Replacing the long-range repulsion in a C₁₂H₁₀ hydrocarbon with one square and one hexagon by a short-range lower bound

The molecule is C₁₂H₁₀, with the SMILES C=Cc1ccccc1C1=CC=C1. Its 12 carbons, numbered in that order, have one π orbital each, and the 13 bonds are 1–2–…–12, 3–8 and 9–12. The Hamiltonian is H = −t Σ hᵢⱼ + U Σ nᵢ↑nᵢ↓ + Σ Vᵢⱼ(nᵢ − 1)(nⱼ − 1), where hᵢⱼ = Σσ (c†ᵢσ cⱼσ + h.c.) hops along a bond. Here t = 2.4 eV and U = 11.13 eV. The geometry is idealized as flat, with bonds of 1.4 Å, regular rings, radial bonds from the rings and 120° angles in the chains; 1–2–3–8 and 3–8–9–10 are trans. The last sum has each pair of atoms once. At r Å apart, Vᵢⱼ is the Mataga–Nishimoto form U/(1 + Ur/14.4) rounded to 0.01 eV, which at the shortest distances gives 5.35 eV at 1.40 Å, 4.40 eV at 1.98 Å and 3.87 eV at 2.425 Å.

E₀ is the lowest energy of this finite Pariser–Parr–Pople model with 12 π electrons. How much of the repulsion can a short-range model keep, while staying below it as an operator?

Bounds are rounded outwards (lower ones down, upper ones up), and the uniform repulsion W is rounded down. Errors come from the printed numbers.

Up to one-body terms the repulsion is ½Σᵢⱼ Vᵢⱼnᵢnⱼ, with Vᵢᵢ = U. Some of its rows are:
atom 1: 11.13, 5.35, 3.87, 3.52, 2.62, 2.27, 2.34, 2.88, 2.62, 2.10, 2.13, 2.69
atom 2: 5.35, 11.13, 5.35, 3.87, 2.88, 2.62, 2.88, 3.87, 3.52, 2.64, 2.64, 3.53
atom 3: 3.87, 5.35, 11.13, 5.35, 3.87, 3.52, 3.87, 5.35, 3.87, 2.83, 2.59, 3.28
atom 4: 3.52, 3.87, 5.35, 11.13, 5.35, 3.87, 3.52, 3.87, 2.88, 2.29, 2.09, 2.49
atom 5: 2.62, 2.88, 3.87, 5.35, 11.13, 5.35, 3.87, 3.52, 2.62, 2.19, 1.93, 2.19
atom 6: 2.27, 2.62, 3.52, 3.87, 5.35, 11.13, 5.35, 3.87, 2.88, 2.49, 2.09, 2.29

Put xᵢ = nᵢ − 1, so that Σxᵢ = 0; all eigenvalues below are on such neutral vectors. If V − W is positive semidefinite on them, dropping ½x·(V − W)x can only lower the energy. This is Onsager's argument, and it leaves the repulsion W and a one-body potential. The simpler model's ground state, tried in the full H, also gives an upper bound. A uniform on-site W can be as large as V's least eigenvalue, 4.461 eV, whose charge pattern is (0.09, −0.19, 0.45, −0.27, 0.21, −0.21, 0.30, −0.52, 0.38, −0.19, 0.13, −0.17). With W = 4.46 eV, the dropped term's mean in H's numerical ground state is spread over V's eigenvectors as follows.

eigenvalue v | ⟨x²⟩ along it | ½(v − 4.46)⟨x²⟩
4.461 | 0.5763 | 0.0003
4.743 | 0.4482 | 0.063
5.045 | 0.5000 | 0.146
5.296 | 0.4201 | 0.176
5.794 | 0.4179 | 0.279
6.257 | 0.2962 | 0.266
6.671 | 0.2379 | 0.263
7.947 | 0.1951 | 0.340
9.103 | 0.2018 | 0.468
12.429 | 0.0819 | 0.326
16.070 | 0.0405 | 0.235

A small semidefinite program then chooses, for each of three ranges, a W that is positive semidefinite on neutral vectors and makes that mean nearly least, and V − W ⪰ 0 is checked exactly after rounding. The longest-ranged W is not shown. The table has each entry where some W isn't 0.

atom or pair | V | W on-site | W up to one bond
1 | 11.13 | 7.00 | 7.60
2 | 11.13 | 3.88 | 6.45
3 | 11.13 | 4.70 | 5.81
4 | 11.13 | 3.72 | 6.39
5 | 11.13 | 5.63 | 6.85
6 | 11.13 | 3.69 | 6.57
7 | 11.13 | 5.59 | 6.44
8 | 11.13 | 3.51 | 5.94
9 | 11.13 | 4.69 | 5.44
10 | 11.13 | 3.87 | 6.39
11 | 11.13 | 5.75 | 7.17
12 | 11.13 | 4.25 | 6.08
1–2 | 5.35 | 0 | 1.47
2–3 | 5.35 | 0 | 0.75
3–4 | 5.35 | 0 | 0.76
3–8 | 5.35 | 0 | 0.79
4–5 | 5.35 | 0 | 1.28
5–6 | 5.35 | 0 | 1.18
6–7 | 5.35 | 0 | 1.15
7–8 | 5.35 | 0 | 0.91
8–9 | 5.35 | 0 | 0.66
9–10 | 5.35 | 0 | 0.39
9–12 | 5.35 | 0 | 0.43
10–11 | 5.35 | 0 | 1.20
11–12 | 5.35 | 0 | 1.04

Each interacting model's energy is certified by Barta's inequality in Lieb's cone of spin-reflection-positive states, in about 15 s. The best determinant found, which breaks spin symmetry with |n↑ − n↓| up to 0.71, gives −20.124 eV, which is 2.309 eV above the last row's upper bound. Errors are measured from that bound, as shares of this correlation energy.

W | largest eigenvalue of V − W | dropped term's mean in H's state | Σ⟨nᵢ↑nᵢ↓⟩ in the simpler model | E₀ ≥ | E₀ ≤ | lower bound's error
none (Hartree) | 16.07 | 10.181 | degenerate | −35.978 | – | 587%
uniform on-site | 11.61 | 2.562 | 1.98 | −25.321 | −22.051 | 125%
on-site | 11.45 | 2.252 | 1.93 | −24.974 | −22.092 | 110%
up to one bond | 7.88 | 0.800 | 1.79 | −23.281 | −22.381 | 37%
up to two bonds | 4.01 | 0.429 | 1.75 | −22.882 | −22.414 | 19%
all of V | 0.00 | 0.000 | 1.71 | −22.434 | −22.433 | –

Cutting V off in the fluctuations x, while keeping the one-body potential, isn't safe. Taking U alone or U and the bonds' Vᵢⱼ as W leaves least eigenvalues of −6.67 and −8.45 eV in V − W, and gives energies of about −15.576 and −23.177 eV, the first of which is above E₀.